The minimal polynomial of a compass model on an open chain of four sites

Each site has a spin ½ with Pauli matrices X, Y, Z, and a string is a product of these. Without writing a matrix, find the lowest eigenvalue E₀ of
  (a) H = Z₁Z₂ + 2X₂X₃ + Z₃Z₄
  (b) H = −3X₁X₂ + Z₂Z₃ − 3X₃X₄
  (c) H = 4Z₁Z₂ + X₂X₃ + 4Z₃Z₄

(a) In H², only commuting pairs leave cross terms:
  2(Z₁Z₂)(Z₃Z₄) = 2Z₁Z₂Z₃Z₄
Multiplying on,
  H² = 6 + 2Z₁Z₂Z₃Z₄
  H³ = 8Z₁Z₂ + 12X₂X₃ + 8Z₃Z₄ − 4Z₁Y₂Y₃Z₄
  H⁴ = 40 + 24Z₁Z₂Z₃Z₄

Try H⁴ = a + bH + cH² + dH³. Four of the coefficients require
  Z₁Z₂Z₃Z₄: 2c = 24
  Z₁Y₂Y₃Z₄: −4d = 0
  constant: a + 6c = 40
  Z₁Z₂: b + 8d = 0
The only solution is a = −32, b = 0, c = 12, d = 0, and it fits every string. No lower degree works, so the eigenvalues are exactly the roots of x⁴ − 12x² + 32 = (x − 2)(x + 2)(x² − 8). The lowest root is −2√2 ≈ −2.8284.

Dividing out that root leaves q(x) = x³ − 2√2 x² − 4x + 8√2, with q(E₀) = −16√2, and the projector on the lowest level is
  q(H)/q(E₀) = (1/4)[1 − (√2/2)Z₁Z₂ − (√2/2)X₂X₃ − (√2/2)Z₃Z₄ + Z₁Z₂Z₃Z₄ + (√2/2)Z₁Y₂Y₃Z₄].
Its trace is 16·(1/4) = 4, the number of ground states, and each coefficient in the bracket is that string's mean over them. As a check, ⟨H⟩ = −√2/2 + 2·(−√2/2) − √2/2 = −2√2.

(b) The cross terms are
  2(−3X₁X₂)(−3X₃X₄) = 18X₁X₂X₃X₄
Multiplying on,
  H² = 19 + 18X₁X₂X₃X₄
  H³ = −111X₁X₂ + 19Z₂Z₃ − 111X₃X₄ − 18X₁Y₂Y₃X₄
  H⁴ = 685 + 684X₁X₂X₃X₄

Try H⁴ = a + bH + cH² + dH³. Four of the coefficients require
  X₁X₂X₃X₄: 18c = 684
  X₁Y₂Y₃X₄: −18d = 0
  constant: a + 19c = 685
  X₁X₂: −3b − 111d = 0
The only solution is a = −37, b = 0, c = 38, d = 0, which fits every string and gives x⁴ − 38x² + 37 = (x − 1)(x + 1)(x² − 37). The lowest root is −√37 ≈ −6.0828.

Now q(x) = x³ − √37 x² − x + √37, with q(E₀) = −72√37, and
  q(H)/q(E₀) = (1/4)[1 + (6√37/37)X₁X₂ − (√37/37)Z₂Z₃ + (6√37/37)X₃X₄ + X₁X₂X₃X₄ + (√37/37)X₁Y₂Y₃X₄].
Its trace is 16·(1/4) = 4. As a check, ⟨H⟩ = −3·(6√37/37) − √37/37 − 3·(6√37/37) = −√37.

(c) The cross terms are
  2(4Z₁Z₂)(4Z₃Z₄) = 32Z₁Z₂Z₃Z₄
Multiplying on,
  H² = 33 + 32Z₁Z₂Z₃Z₄
  H³ = 260Z₁Z₂ + 33X₂X₃ + 260Z₃Z₄ − 32Z₁Y₂Y₃Z₄
  H⁴ = 2113 + 2112Z₁Z₂Z₃Z₄

Try H⁴ = a + bH + cH² + dH³. Four of the coefficients require
  Z₁Z₂Z₃Z₄: 32c = 2112
  Z₁Y₂Y₃Z₄: −32d = 0
  constant: a + 33c = 2113
  Z₁Z₂: 4b + 260d = 0
The only solution is a = −65, b = 0, c = 66, d = 0, which fits every string and gives x⁴ − 66x² + 65 = (x − 1)(x + 1)(x² − 65). The lowest root is −√65 ≈ −8.0623.

Now q(x) = x³ − √65 x² − x + √65, with q(E₀) = −128√65, and
  q(H)/q(E₀) = (1/4)[1 − (8√65/65)Z₁Z₂ − (√65/65)X₂X₃ − (8√65/65)Z₃Z₄ + Z₁Z₂Z₃Z₄ + (√65/65)Z₁Y₂Y₃Z₄].
Its trace is 16·(1/4) = 4. As a check, ⟨H⟩ = 4·(−8√65/65) − √65/65 + 4·(−8√65/65) = −√65.